The best order of 5 unequal ions in a quartic well

5 classical particles move on the x axis: 3 of kind A (charge q = 2, trap energy 0.5x⁴), 1 of kind B (charge q = 3, trap energy 0.75x⁴) and 1 of kind C (charge q = 4, trap energy x⁴). A pair at distance r adds qq′/r. Find the order in the ground state, and enclose its energy E₀.

Bounds, including the cost of other orders, are rounded outwards (lower ones down, upper ones up), and the closest rival's energy down and its slack up. Percentages come from the printed bounds.

In a fixed order each pair energy is convex in x′ − x, so it lies above its tangent at trial positions, a constant force qq′/r². The particles then decouple. With G the net force on one from the others, minimizing qx⁴/4 − Gx gives E ≥ E_trial − Σ [qx⁴/4 − Gx + ¾(G⁴/q)^(1/3)] for that whole order. Take ABAAC at −1.818, −1.01, −0.152, 0.614, 1.541. For each later particle, a row gives the distance, the pair energy and the force on that particle.
A₁ | 0.808, 7.425743, 9.19028 | 1.666, 2.40096, 1.44115 | 2.432, 1.644737, 0.67629 | 3.359, 2.381661, 0.70904
B₂ | 0.858, 6.993007, 8.15036 | 1.624, 3.694581, 2.27499 | 2.551, 4.704038, 1.844
A₃ | 0.766, 5.221932, 6.81714 | 1.693, 4.72534, 2.7911
A₄ | 0.927, 8.629989, 9.30959
particle | G | qx³ | slack
A₁ | −12.01676 | −12.01743 | 1.1×10⁻⁸
B₂ | −3.07907 | −3.0909 | 7.6×10⁻⁶
A₃ | −0.01673 | −0.00702 | 0.00027
A₄ | 0.45883 | 0.46295 | 3.8×10⁻⁶
C₅ | 14.65373 | 14.63753 | 4.6×10⁻⁶
The rows' pair energies sum to 13.853101 + 15.391626 + 9.947272 + 8.629989, and the trap adds 11.952815. The minimum for ABAAC is therefore in [59.77451, 59.77481].

trial for ABAAC | lower | upper | gap/E₀
equal spacing 0.8 from −1.8, matched to the equilibrium | 52.9 | 60.4 | 13%
equilibrium rounded to 0.1 | 57.1 | 59.9 | 4.7%
equilibrium rounded to 0.01 | 59.734 | 59.776 | 0.070%
equilibrium rounded to 0.001 | 59.77451 | 59.77481 | 0.00050%

The closest rival, BAAAC, taken at −1.672, −0.865, −0.127, 0.628, 1.548, has the unbalanced forces 0.004, −0.005, −0.007, −0.001, −0.003, so it can't go below its energy less its slack, 59.7997 − 0.0002 = 59.7995. Certifying all 10 orders (up to reflection) at their equilibria, in interval arithmetic, took 0.01 s.
rank | order | spacings | E, at least
1 | ABAAC | 0.81, 0.86, 0.77, 0.93 | 59.77479
2 | BAAAC | 0.81, 0.74, 0.76, 0.92 | 59.7997
3 | ACAAB | 0.91, 0.99, 0.76, 0.82 | 59.938
4 | ABACA | 0.82, 0.88, 1.00, 0.91 | 59.940
5 | AABAC | 0.70, 0.84, 0.89, 0.94 | 60.007
6 | AAABC | 0.70, 0.72, 0.89, 1.06 | 60.045
7 | AABCA | 0.71, 0.86, 1.14, 0.91 | 60.230
8 | AAACB | 0.70, 0.73, 1.00, 1.04 | 60.260
9 | AACAB | 0.71, 0.95, 0.99, 0.83 | 60.416
10 | AACBA | 0.71, 0.96, 1.12, 0.82 | 60.474
The first equilibrium's energy is at most 59.77480. So 59.77479 ≤ E₀ ≤ 59.77480, and the ground state is ABAAC. Any inequivalent order costs at least 0.024 more, about 0.040% of E₀.